Bounds on the magnetization of the Hubbard model on the two-leg ladder with flux π at n = 1

Spin-½ electrons move on an infinite one-dimensional lattice with sites A and B in each cell. Each cell's bonds, with the far end's cell offset in brackets, are of two types:
  α: A–A(1), with t = 1; B–B(1), with t = −1
  β (rungs): A–B, with t = 0.7
Each site has three bonds.

  H = −Σ_bonds t T_ij + Σ_sites (U/2) q_i²,

with T_ij = Σ_σ (c†_iσ c_jσ + h.c.) and q_i = n_i − 1. Here U = 10. There is n = 1 electron per site. Let m be twice the total Sᶻ per site, and e(m) the lowest energy per site at that m. How large can m be in a ground state, with and without a field term −b m?

Bounds are rounded outwards (lower ones down, upper ones up), the lines' intercepts down and trial values Φ up; a tiny safety margin can shift even round values. Percentages come from the printed numbers, and the percentage of saturation is rounded up.

Lower bounds come from Anderson's argument. In a symmetry-averaged state equivalent terms have equal means, so one cell of H − 2bSᶻ has the same mean as any cluster operator h with the same total coefficient for each type of term. That mean is at least the lowest level of h over all particle numbers. All sites are equivalent. Symmetries may change signs of c, so within a type a hopping on a bond of opposite t counts with a minus sign. The coefficients are optimized on the sites A0 A1 B1 A2, and then on A0 B0 A1 B1 A2 B2 A3, there with T_ij and S_i·S_j allowed on further pairs (S_i the spin at i), in 6 s a point. Sites are named by position, so B1 is site B of cell 1. Upper bounds are from matrix-product states of bond dimension up to 56. The gap between the two is given relative to the energy 0.3141 that the lowest trial state gains over uncorrelated sites, filled at random so as to minimize just the on-site terms. These have energy 0.

At m = 1/4, with sites numbered from 1 as listed, the coefficients on four sites, at b = 0.18, round to
  h = −2(T_12 + T_24)/2 − 0.7 T_23 + 1.76(q_1² + q_4²)/2 + 8.29 q_2² − 0.05 q_3² − 0.19(Sᶻ_1 + Sᶻ_4)/2 − 0.5 Sᶻ_2 − 0.03 Sᶻ_3.
With 0, 1, 2, … electrons the lowest levels are about 10.00, 1.15, −0.16, −0.871, −0.869, −0.871, −0.16, 1.15, 10.00. The proved minimum gives e ≥ [−0.8711 + 0.18 × 0.5]/2 ≥ −0.3906. A separate certificate, not shown, has less rounded coefficients, and its own minimum over all particle numbers gives −0.3892.

At m = 3/4, the coefficients on four sites, at b = 0.64, round to
  h = −2(T_12 + T_24)/2 − 0.7 T_23 + 1.83(q_1² + q_4²)/2 + 7.92 q_2² + 0.25 q_3² − 0.98(Sᶻ_1 + Sᶻ_4)/2 − 1.28 Sᶻ_2 − 0.3 Sᶻ_3.
The levels are about 10.00, 1.12, −0.04, −0.96, −1.280, −0.96, −0.04, 1.12, 10.00. The proved minimum gives e ≥ [−1.2801 + 0.64 × 1.5]/2 ≥ −0.1601. A separate certificate with less rounded coefficients gives −0.1597.

The table's other lower bounds, including all those on 7 sites, come from separate certificates that are not shown. Unless stated otherwise, what follows uses the better lower bound in each row. Full polarization is m = 1. Each certificate holds at every m, as a line of slope b below e(m).
m | lower bound, 4 sites | lower bound, 7 sites | upper bound | gap | the better bound's line
0 | −0.4118 | −0.3522 | −0.3141 | 12% | −0.3522
1/4 | −0.3892 | −0.3166 | −0.2813 | 11% | −0.3804 + 0.255m
1/3 | −0.3712 | −0.2936 | −0.2615 | 10% | −0.3916 + 0.294m
1/2 | −0.3192 | −0.2353 | −0.2106 | 7.9% | −0.4403 + 0.41m
2/3 | −0.2129 | −0.1643 | −0.1480 | 5.2% | −0.455 + 0.436m
3/4 | −0.1597 | −0.1253 | −0.1133 | 3.8% | −0.5011 + 0.501m
The fully polarized state is a single product state, with e(1) = 0 exactly.

Without a field, no line may lie above a trial energy at the ground state's m. Here the state with m = 0 reaches −0.3141, so m ≤ (−0.3141 + 0.3804)/0.255 ≤ 0.26. That is 26% of saturation at most. The lattice is bipartite with equal sublattices and half filled, so by Lieb's theorem finite periodic samples of even length have singlet ground states. By convexity and spin reversal e(0) is the minimum, so full polarization costs at least 0.0000 + 0.3141 = 0.3141 and at most 0.0000 + 0.3522 = 0.3522 per site. To beat the state with m = 3/4, saturation needs b ≥ (0.0000 + 0.1133)/0.25 ≥ 0.453.

In a field, m minimizes e − bm. A line a + sm and a trial value Φ of e − bm then require a + (s − b)m ≤ Φ.
  At b = 0.1 the state with m = 0 reaches −0.3141, so m ≤ (−0.3141 + 0.3916)/(0.294 − 0.1) ≤ 0.40.
  At b = 0.2 the state with m = 1/4 reaches −0.3313, so m ≤ (−0.3313 + 0.4403)/(0.41 − 0.2) ≤ 0.52.
  At b = 0.3 the state with m = 1/3 reaches −0.3615, so m ≥ (−0.3615 + 0.3522)/(0 − 0.3) ≥ 0.03 and m ≤ (−0.3615 + 0.4550)/(0.436 − 0.3) ≤ 0.69.
  At b = 0.4 the state with m = 2/3 reaches −0.4146, so m ≥ (−0.4146 + 0.3804)/(0.255 − 0.4) ≥ 0.23 and m ≤ (−0.4146 + 0.5011)/(0.501 − 0.4) ≤ 0.86.

Convexity also brackets the field that holds a given m between chords (lower limits under 0.01 are left out):
  m = 1/4: b ≤ (−0.1480 + 0.3166)/(5/12) ≤ 0.41
  m = 1/3: b ≥ (−0.2936 + 0.3141)/(1/3) ≥ 0.06 and b ≤ (−0.1133 + 0.2936)/(5/12) ≤ 0.44
  m = 1/2: b ≥ (−0.2353 + 0.2813)/0.25 ≥ 0.18 and b ≤ (0.0000 + 0.2353)/0.5 ≤ 0.48
  m = 2/3: b ≥ (−0.1643 + 0.2615)/(1/3) ≥ 0.29 and b ≤ (0.0000 + 0.1643)/(1/3) ≤ 0.50
  m = 3/4: b ≥ (−0.1253 + 0.2106)/0.25 ≥ 0.34 and b ≤ (0.0000 + 0.1253)/0.25 ≤ 0.51